Heat-bath dynamics of a binary source with two bits of memory

A doubly infinite stationary sequence of bits continues with a 1 after 00, 01, 10 and 11 with probabilities 1/4, 3/4, 2/3 and 1/4. At rate 1 each site is redrawn given all the others. Bound the generator's gap Δ in equilibrium.

All bounds are rounded outwards (lower ones down, upper ones up), and net rates are rounded down. The percentage width comes from the printed bounds.

Minus the generator is H = Σhᵢ, with projectors hᵢ = 1 − (conditional average over site i). In each context, with a dot for that site, the odds of 0:1 are
81:4 in 00·00
27:8 in 00·01 10·00
1:3 in 00·10 01·00
3:1 in 00·11 11·00
1:18 in 01·01 10·10
8:27 in 01·10
8:3 in 01·11 11·10
9:16 in 10·01
1:2 in 10·11 11·01
24:1 in 11·11

Path coupling gives Δ ≥ κ if a one-site difference between two copies always heals faster, by κ, than it spreads. It spreads to a neighbour at the difference of that neighbour's two flip rates. The worst contexts, one for each net rate:
context | healing rate | spreading rates at offsets −2,−1,1,2 | net
1100·0011 | 1 | 5/12, 478/665, 478/665, 5/12 | −1.28
0001·0101 | 1 | 1/2, 239/340, 141/209, 72/175 | −1.29
0011·1110 | 1 | 1/2, 141/209, 47/75, 192/385 | −1.31
0101·0101 | 1 | 192/385, 478/665, 141/209, 72/175 | −1.31
0011·1100 | 1 | 1/2, 141/209, 141/209, 1/2 | −282/209
So it fails.

H² is H plus anticommutators, and only nearby ones can be negative. They obey {hᵢ,hⱼ} ≥ −c(hᵢ + hⱼ), with c the largest canonical correlation below 1 between the two sites, given the rest. The leading cases at each distance, one for each nonzero value:
context | joint weights | c²
00··00 | [[81,4], [4,12]] | 956²/(85·16·85·16) = 57121/115600
00··01 | [[81,24], [4,72]] | 5736²/(105·76·85·96) = 57121/113050
01··10 | [[4,72], [72,27]] | 5076²/(76·99·76·99) = 19881/43681
01··11 | [[4,8], [72,3]] | 564²/(12·75·76·11) = 2209/5225
10··01 | [[27,8], [8,144]] | 3824²/(35·152·35·152) = 228484/442225
10··11 | [[9,3], [16,6]] | 6²/(12·22·25·9) = 1/1650
11··11 | [[12,24], [24,1]] | 564²/(36·25·36·25) = 2209/5625
00·1·00 | [[1,3], [3,1]] | 8²/(4·4·4·4) = 1/4
00·1·01 | [[1,18], [3,6]] | 48²/(19·9·4·24) = 8/57
00·1·10 | [[8,27], [24,9]] | 576²/(35·33·32·36) = 96/385
01·1·10 | [[64,216], [216,81]] | 41472²/(280·297·280·297) = 0.249
10·0·01 | [[243,72], [72,128]] | 25920²/(315·200·315·200) = 0.169
10·0·11 | [[27,9], [8,16]] | 360²/(36·24·35·25) = 6/35
11·0·11 | [[3,1], [1,2]] | 5²/(4·3·4·3) = 25/144
So c ≤ 478/665 and 1/2 at distances 1 and 2: H² ≥ (1 − 2Σc)H has coefficient −1.44 and fails.

The transfer matrix on 00, 01, 10, 11 is [[9,3,0,0], [0,0,3,9], [4,8,0,0], [0,0,9,3]]/12. From (x − 1)(48x³ + x − 10) = 0 its top eigenvalue is 1, with left vector (4, 3, 3, 3) and right (1, 1, 1, 1). So P(000) = 3/13, P(001) = 1/13, P(010) = 3/52, P(011) = 9/52, P(100) = 1/13, P(101) = 2/13, P(110) = 9/52, P(111) = 3/52.

Upper bounds. A test function Σₓe^(ikx)uₓ gives Δ ≤ f/S, its Dirichlet form over its variance, per site. Below, [w] is 1 where the string w occurs and 0 elsewhere. For u = [000] at k = 0, f sums probability × rate × |change|² over one direction of each move that contributes: 00(1→0)00 1/156 × 81/85 × 9; 00(1→0)01 1/78 × 27/35 × 4; 00(1→0)10 9/208 × 1/4 × 1; 00(1→0)11 3/208 × 3/4 × 1; 10(1→0)00 1/78 × 27/35 × 4; 10(1→0)01 1/39 × 9/25 × 1; 01(1→0)00 9/208 × 1/4 × 1; 11(1→0)00 3/208 × 3/4 × 1. S is the Fourier sum of the covariances at all distances, and both come from unrounded values. The best few distinct bounds from each length of string, with k the best multiple of π/2 or π/3 for each u:
u | mean | covariance at distance 0, 1, … | k | S | f | Δ ≤
[0] | 7/13 | 42/169, 3/169, −1/676 | 0 | 914/2197 | 0.1333 | 0.321
[00] | 4/13 | 36/169, 23/169, 53/676 | 0 | 1868/2197 | 0.212 | 0.250
[11] | 3/13 | 30/169, 3/676, −105/2704 | 2π/3 | 1914/6097 | 0.0982 | 0.313
[000] | 3/13 | 30/169, 81/676, 207/2704 | 0 | 1704/2197 | 0.1866 | 0.241
[101] | 2/13 | 22/169, −4/169, 1/507 | 2π/3 | 1494/6097 | 0.0840 | 0.343
[0000] | 9/52 | 387/2704, 135/1352, 729/10816, 0.0431 | 0 | 0.6793 | 0.1739 | 0.256
Optimizing u on 3, 4, 5, 7, 9 sites (4, 8, 16, 64, 256 parameters, 0.8 s) gives Δ ≤ 0.214, 0.205, 0.204, 0.202, 0.202 at k = 0.

Lower bounds. Let εₘ be the least nonzero level of m consecutive terms with the worst fixed boundary. Terms more than 2 apart commute, so their products are ≥ 0, and ‖h‖ ≤ 1. Squaring the block and adding its translates, as Knabe did, then gives Δ ≥ (mεₘ − 2²)/(m − 2), which no length below makes positive. A semidefinite program also finds a γ for which H² − γH splits into positive m-term pieces and positive distant products, so Δ ≥ γ.
m | largest matrix | εₘ ≥ | that boundary | unknowns in the program | γ | seconds
3 | 8 | 0.2664 | 00…00 | 96 | 0.123 | 0.1
4 | 16 | 0.2517 | 11…11 | 448 | 0.152 | 0.2
5 | 32 | 0.2139 | 10…01 | 1920 | 0.176 | 3
6 | 64 | 0.2127 | 10…11 | 7936 | 0.190 | 80
7 | 128 | 0.2118 | 11…11 | – | not run | 0.1
8 | 256 | 0.2018 | 10…01 | – | not run | 0.6

So 0.190 ≤ Δ ≤ 0.202, a width of 5.9% of the upper bound.